Lowest energy at 5/2 flux quanta per cell in an oblique lattice with plane group p2

A spinless charge in the infinite plane has H = (−i∇ − A)² + V, with

V = 0.2 C₁ + 0.1 C₂
C₁ = cos y
C₂ = cos(x − y)

The coordinates are the phases bᵢ·r of the cell's reciprocal basis, so ∇² = ∂x² + 0.5∂x∂y + 1.5∂y², with energies in units of ħ²b₁²/2m. Reciprocal vectors G = (h, j) have integer entries, and |G|² = h² + 0.5hj + 1.5j². Lengths are in units of 1/b₁. The field B = curl A is uniform, and B times the cell's area is 2π × 5/2. Bound the bottom E₀ of the spectrum.

Bounds are rounded outwards (lower ones down, upper ones up) unless marked ≈, and the factors exp(−X/2) and √(1 − exp(−X)) below are rounded up. Percentages come from the printed numbers.

The cell's area is 4π²/√1.4375, so B ≈ 0.47705018, and without V the Landau levels are (2n + 1)B. Term by term, V ≥ v = −(0.2×1 + 0.1×1) = −0.3. Hence E₀ ≥ B + v ≥ 0.177. By the diamagnetic inequality, E₀ is also at least its value with no field, which plane waves put above −0.016. To mix the two, let K = (−i∇ − A)² ≥ B and write H = 0.9K + (0.1K + V). The bracket is at least the bottom of −0.1∇² + V, which plane waves put above −0.119. So E₀ ≥ 0.9B − 0.119 ≥ 0.310, better than either.

Let P project on the lowest Landau level. It turns a wave exp(iG·r) into exp(−X/2) times a unitary, with X = |G|²/2B. These are the waves of V and V²:

wave | G² | sum of coefficients' sizes ≤ | X | exp(−X/2) ≤
C₁ | 1.5 | 1 | 1.572 | 0.456
C₂ | 2 | 1 | 2.096 | 0.351
C₃ = cos x | 1 | 1 | 1.048 | 0.593
C₄ = cos(x − 2y) | 6 | 1 | 6.29 | 0.044
C₅ = cos 2y | 6 | 1 | 6.29 | 0.044
C₆ = cos(2x − 2y) | 8 | 1 | 8.38 | 0.016

So ‖PVP‖ ≤ 0.2×0.456 + 0.1×0.351 = 0.1263. Each wave leaks out of the level with amplitude √(1 − exp(−X)), so the squared coupling to higher levels is at most (0.2×0.891 + 0.1×0.937)² ≤ 0.0740. It's also at most ‖PV²P‖, and
V² = 0.025 + 0.02 C₃ + 0.02 C₄ + 0.02 C₅ + 0.005 C₆
makes that at most 0.025 + 0.02×0.593 + 0.02×0.044 + 0.02×0.044 + 0.005×0.016 ≤ 0.0387. The two blocks of H are at least B − 0.1263 ≥ 0.3507 and 3B + v ≥ 1.1311. The 2×2 matrix with that diagonal and squared coupling 0.0387 gives E₀ ≥ 0.303, which is no improvement. From above, the level's Gaussian state damps each wave by exp(−X). Centred at (0, 1)π, where C₁ ≈ −1.00 and C₂ ≈ −1.00, it gives E₀ ≤ 0.424.

The unitaries for (1, 0) and (0, 1) commute up to exp(±2πi × 2/5), so they reduce to 5×5 clock and shift matrices, times phases exp(iθ₁) and exp(iθ₂). Now let P keep N levels. At each θ, Ritz's method gives an upper bound. Any E < (2N + 1)B + v is a lower one if no eigenvalue falls below it on subtracting [PV²P − (PVP)²]/[(2N + 1)B + v − E] (Schur). The best state's energy is stationary in θ, so a grid of half-spacing δ misses it by at most ½Σ|V(G)|(|h| + |j|)²δ² ≈ 0.300δ², an allowance that the lower bounds include.

N | (2N + 1)B + v | E₀ ≥ | E₀ ≤ | width/(B − E₀) | allowance for θ | time
1 | 1.13 | 0.358 | 0.383 | 24% | 0.00037 | 0.1 s
2 | 2.09 | 0.3707 | 0.3804 | 9.4% | 4.1×10⁻⁵ | 0.4 s
4 | 3.99 | 0.3731 | 0.3742 | 1.1% | 4.5×10⁻⁶ | 1.2 s
8 | 7.81 | 0.373329 | 0.373341 | 0.012% | 4.5×10⁻⁶ | 2.1 s
20 | 19.26 | 0.3733303 | 0.3733349 | 0.0044% | 4.5×10⁻⁶ | 9.8 s

So 0.3733303 ≤ E₀ ≤ 0.3733349, and the lattice lowers the energy by between 0.1037152 and 0.1037199. The lowest level's upper bound alone finds 91% of the proved 0.1037152. At other fields:

flux quanta | B | E₀ | B − E₀
0 | 0 | [−0.016, −0.015] | [0.015, 0.016]
2 | 0.3816 | [0.291, 0.292] | [0.089, 0.091]
5/2 | 0.47705018 | [0.3733303, 0.3733349] | [0.1037152, 0.1037199]
6 | 1.1449 | [0.973, 0.975] | [0.169, 0.172]